Is there a complete gap above band 1 of an oblique lattice with plane group p1?

An atom in the infinite continuum has H = −∇² + V with

V = 0.8 cos x + 0.6 cos y − 0.3 sin(x − y).

The coordinates are the phases bᵢ·r of the cell's reciprocal basis, so ∇² = ∂x² + 0.5∂x∂y + 2∂y², with energies in units of ħ²b₁²/2m. Reciprocal vectors G = (h, j) have integer entries, and |G|² = h² + 0.5hj + 2j². Bound Δ = min E₂(k) − max E₁(k), over the whole Brillouin zone of the primitive cell. Γ is the point k = 0.

Bounds are rounded outwards (lower ones down, upper ones up), and squared distances are rounded up. Percentages and bounds on Δ come from the printed numbers, unless marked “before rounding” or “by slope”.

Term by term V ≥ −(0.8×1 + 0.6×1 + 0.3×1) = −1.7, and subdividing the cell proves V ≥ v = −1.52. Treated as separate oscillators (uncertified), the wells give Δ ≈ 1.4.

well at (in units of π) | per primitive cell | V | curvatures κ | quanta √(2κ) | lowest level
(1.09, 0.87) | 1 | −1.51 | 0.908, 1.44 | 1.35, 1.70 | 0.02

Symmetry and time reversal leave 1/2 of the zone, a polygon with corners (4/31, −16/31), (−4/31, 16/31), (19/31, −14/31), (12/31, 14/31) and (12/31, −17/31), where |k|² ≤ 20/31. Plane waves up to a cutoff give upper bounds. On the rest H(k) ≥ d(G) = (|G| − |k|max)² − 1.52. If every d exceeds 0.9, subtracting Σ V|G⟩⟨G|V/(d − 0.9) over them (Schur) gives a lower matrix, whose levels below 0.9 are lower bounds at every k. Where a coarse search puts the edges, the two matrices give:

G² up to | waves | least d | E₁ at (1/2, −1/2) | E₂ at (1/2, 0)
5 | 13 | (√7 − 0.803)² − 1.52 ≈ 1.9 | [−0.114, −0.075] | [0.438, 0.453]
10 | 27 | (√12.5 − 0.803)² − 1.52 ≈ 5.9 | [−0.09041, −0.09025] | [0.448956, 0.449003]
20.5 | 51 | (√22.5 − 0.803)² − 1.52 ≈ 14.0 | [−0.090364, −0.090362] | [0.448976, 0.448977]

With 51 waves, the symmetry points and corners show that Δ ≤ 0.449 + 0.091 = 0.54:

k | levels for V = 0 | E₁ | E₂
Γ | 0, 1 (×2) | [−0.369, −0.368] | [0.832, 0.833]
(1/2, 0) | 1/4 (×2) | [−0.325, −0.324] | [0.448, 0.449]
(0, 1/2) | 1/2 (×2) | [−0.123, −0.122] | [0.496, 0.497]
(1/2, −1/2) | 5/8 (×2) | [−0.091, −0.090] | [0.507, 0.508]
(4/31, −16/31) | 16/31 (×2) | [−0.119, −0.118] | [0.500, 0.501]
(19/31, −14/31) | 20/31 (×3) | [−0.102, −0.101] | [0.517, 0.518]

In between, use that H(k) − |k|² is affine in k. Cut the domain into six cells and freeze the lowest state of each centre. Its energy is at least E₁ and convex in k, so the corners prove E₁ ≤ 0.099:

corners | top Ritz value there
(0, 0), (−4/31, 16/31), (12/31, 14/31) | −0.244, 0.020, 0.061
(4/31, −16/31), (0, 0), (8/31, −1/31) | 0.087, −0.348, −0.314
(4/31, −16/31), (19/31, −14/31), (8/31, −1/31) | 0.052, 0.026, −0.252
(4/31, −16/31), (19/31, −14/31), (12/31, −17/31) | −0.050, −0.010, −0.090
(8/31, −1/31), (0, 0), (12/31, 14/31) | −0.333, −0.310, 0.099
(8/31, −1/31), (19/31, −14/31), (12/31, 14/31) | −0.310, 0.079, 0.084

For E₂, cut the domain afresh, and in each cell add to the lower matrix a large multiple of the projector on the centre's lowest state. That has rank one, so the least eigenvalue μ is still at most E₂. For any point c, μ − |k − c|² is concave in k, so its least value at the corners bounds the whole cell. With rounded entries this gives E₂ ≥ −0.027:

corners | μ there | c | squared distance to c | least difference
(0, 0), (−4/31, 16/31), (12/31, 14/31) | 0.814, 0.384, 0.476 | (0.04, 0.47) | 0.453, 0.029, 0.118 | 0.355
(4/31, −16/31), (0, 0), (8/31, −1/31) | 0.313, 0.827, 0.566 | (0.16, −0.39) | 0.035, 0.299, 0.284 | 0.278
(4/31, −16/31), (19/31, −14/31), (8/31, −1/31) | 0.386, 0.432, 0.581 | (0.28, −0.39) | 0.065, 0.109, 0.253 | 0.321
(4/31, −16/31), (19/31, −14/31), (12/31, −17/31) | 0.498, 0.513, 0.507 | (0.36, −0.49) | 0.058, 0.072, 0.007 | 0.440
(8/31, −1/31), (0, 0), (12/31, 14/31) | 0.582, 0.789, 0.413 | (0.34, 0.29) | 0.228, 0.334, 0.059 | 0.354
(8/31, −1/31), (19/31, −14/31), (12/31, 14/31) | 0.548, 0.369, 0.383 | (0.5, 0) | 0.065, 0.396, 0.396 | −0.027

Conversely, E₁ ≥ −0.0903640 at (1/2, −1/2) and E₂ ≤ 0.4489769 at (1/2, 0), so Δ ≤ 0.5393409. The slack is the distance to that, as a share of its size. Now bisect the worst cell repeatedly, each half keeping its parent's bound if that is better. Here the corner values and distances aren't rounded. For comparison, the last column uses only that √(E + 1.52) has slope at most 1 in k, with at least as many cells.

cells | max E₁ ≤ | min E₂ ≥ | Δ ≥ | slack | time | Δ ≥, by slope
3 + 3 | 0.244 | −0.243 | −0.487 | 190% | 22 ms | −3.847
6 + 6 | 0.099 | −0.019 | −0.118 | 122% | 57 ms | −2.455
24 + 24 | −0.015 | 0.427 | 0.442 | 18% | 0.3 s | −0.552
100 + 100 | −0.08992 | 0.44897 | 0.53889 | 0.084% | 1.3 s | 0.136
400 + 100 | −0.0903629 | 0.4489758 | 0.5393387 | 0.00041% | 2.7 s | 0.417

So 0.5393387 ≤ Δ ≤ 0.5393409, and the gap is complete. Before rounding, the cutoff's uncertainty in the two levels behind the upper bound makes up 51% of this interval. Discarding the cells whose bounds rule them out puts the maximum within 0.0045 of (1/2, −1/2) and the minimum within 0.0057 of (1/2, 0), up to symmetry, so the gap is indirect. The oscillator estimate is about 2.6 times the gap.

The same proof at other depths gives:

V scaled by | max E₁ | min E₂ | Δ
0.25 | [0.515, 0.517] | [0.337, 0.338] | [−0.180, −0.177]
0.5 | [0.333, 0.335] | [0.398, 0.401] | [0.063, 0.068]
0.75 | [0.128, 0.131] | [0.437, 0.438] | [0.306, 0.310]
1 | [−0.0903640, −0.0903629] | [0.4489758, 0.4489769] | [0.5393387, 0.5393409]

The gap opens between 0.25 and 0.5 times this depth.